Low levels of a sum of two powers in six dimensions, bounded by tangent power laws

In the continuum in six dimensions, H = −∇² + V(r) (ħ = 1, mass ½), with V(r) = r^(3/2) − 4/r. A level (n,ℓ) has n radial nodes and angular momentum ℓ. Bound (0,0), (0,1), (1,1), (0,3), (2,0), (1,2), (0,4), (1,3) and (3,0), with errors relative to each level's kinetic energy.

Bounds are rounded outwards (lower ones down, upper ones up). Errors and gaps come from the printed numbers.

Here V′ = 4/r² + 1.5√r is positive, and V″ = 0.75/√r − 8/r³. If V is a convex function of h(r), each tangent c + a h lies below V and bounds every level from below, by min–max. Concavity gives upper bounds. Any contact radius t is valid. The tables round the best t, and give the tangent's a and c, the level in the potential a h, and the bound that results. Errors are measured from the middle of the node count's intervals, in the last table.

For h = −1/r, rV″ + 2V′ = 3.75√r is positive, so V is convex in h. Then a = 4 + 1.5t^(5/2) and c = 2.5t^(3/2). The Coulomb levels give E ≥ c − 0.25a²/N², with N = n + ℓ + 2.5. This is best where t³V′ = 4t + 1.5t^(7/2) equals 2N².
level | N | t | a | c | level of a h | lower | error
(0,0) | 2.5 | 1.52 | 8.27268 | 4.685 | −2.737 | 1.94 | 18%
(0,1) | 3.5 | 1.99 | 12.38 | 7.018 | −3.128 | 3.89 | 17%
(1,1) | 4.5 | 2.4 | 17.385 | 9.295 | −3.731 | 5.56 | 38%
(0,3) | 5.5 | 2.7 | 21.968 | 11.091 | −3.988 | 7.10 | 13%
(2,0) | 4.5 | 2.4 | 17.385 | 9.295 | −3.731 | 5.56 | 55%
(1,2) | 5.5 | 2.7 | 21.968 | 11.091 | −3.988 | 7.10 | 34%
(0,4) | 6.5 | 3 | 27.383 | 12.990 | −4.437 | 8.55 | 11%
(1,3) | 6.5 | 3 | 27.383 | 12.990 | −4.437 | 8.55 | 31%
(3,0) | 5.5 | 2.7 | 21.968 | 11.091 | −3.988 | 7.10 | 63%

For h = r², rV″ − V′ = −12/r² − 0.75√r is negative, so V is concave in h. Then a = 2/t³ + 0.75/√t and c = 0.25t^(3/2) − 6/t. The oscillator gives E ≤ c + M√a, with M = 4n + 2ℓ + 6. This is best where t³V′ = 4t + 1.5t^(7/2) equals 0.5M².
level | M | t | a | c | level of a h | upper | error
(0,0) | 6 | 1.76 | 0.9322 | −2.825 | 5.793 | 2.97 | 15%
(0,1) | 8 | 2.2 | 0.6935 | −1.911 | 6.662 | 4.76 | 9.0%
(1,1) | 12 | 2.9 | 0.5224 | −0.834 | 8.673 | 7.84 | 14%
(0,3) | 12 | 2.9 | 0.5224 | −0.834 | 8.673 | 7.84 | 4.2%
(2,0) | 14 | 3.2 | 0.480298 | −0.444 | 9.702 | 9.26 | 20%
(1,2) | 14 | 3.2 | 0.480298 | −0.444 | 9.702 | 9.26 | 10%
(0,4) | 14 | 3.2 | 0.480298 | −0.444 | 9.702 | 9.26 | 3.2%
(1,3) | 16 | 3.4 | 0.45763 | −0.197 | 10.824 | 10.63 | 8.2%
(3,0) | 18 | 3.7 | 0.42939 | 0.158 | 11.795 | 11.96 | 19%

For h = r^(3/2), rV″ − V′/2 = −10/r² is negative, so V is concave in h. Then a = 8/(3t^(5/2)) + 1 and c = −20/(3t). By scaling, E ≤ c + ε a^(4/7), where ε is a node-count bound for −∇² + r^(3/2).
level | ε | t | a | c | level of a h | upper | error
(0,0) | 4.9868 | 1.74 | 1.668 | −3.831 | 6.680 | 2.85 | 12%
(0,1) | 6.409 | 2.2 | 1.3715 | −3.030 | 7.677 | 4.65 | 5.7%
(1,1) | 8.9709 | 2.8 | 1.20327 | −2.3810 | 9.9714 | 7.60 | 8.5%
(0,3) | 9.1125 | 2.9 | 1.18620 | −2.2989 | 10.0465 | 7.748 | 2.1%
(2,0) | 10.161 | 3.1 | 1.1576 | −2.151 | 11.047 | 8.90 | 13%
(1,2) | 10.27 | 3.1 | 1.1576 | −2.151 | 11.166 | 9.02 | 5.4%
(0,4) | 10.413 | 3.2 | 1.14558 | −2.0833 | 11.2539 | 9.171 | 1.4%
(1,3) | 11.543 | 3.4 | 1.1251 | −1.961 | 12.347 | 10.39 | 3.8%
(3,0) | 12.583 | 3.6 | 1.10845 | −1.852 | 13.346 | 11.50 | 11%

A validated node count gives the true levels. They are shown with the gap between the best bounds above, the uncertified kinetic energy and mean radius, and the local power 1 + rV″/V′ there:
level | E between | envelope gap | ⟨T⟩ | ⟨r⟩ | power
(0,0) | 2.500 and 2.501 | 30% | 3.03 | 1.65 | 0.42
(0,1) | 4.455 and 4.456 | 22% | 3.39 | 2.10 | 0.76
(1,1) | 7.227 and 7.228 | 46% | 4.40 | 2.69 | 1.04
(0,3) | 7.6585 and 7.6586 | 15% | 4.35 | 2.81 | 1.08
(2,0) | 8.279 and 8.280 | 67% | 4.95 | 2.90 | 1.11
(1,2) | 8.755 and 8.756 | 39% | 4.87 | 3.00 | 1.13
(0,4) | 9.1027 and 9.1028 | 13% | 4.86 | 3.12 | 1.16
(1,3) | 10.188 and 10.189 | 34% | 5.36 | 3.29 | 1.20
(3,0) | 10.858 and 10.859 | 74% | 5.93 | 3.39 | 1.22

Of the eight steps between these levels in order of energy, the envelopes prove (0,0) < (0,1) and (0,1) < (1,1).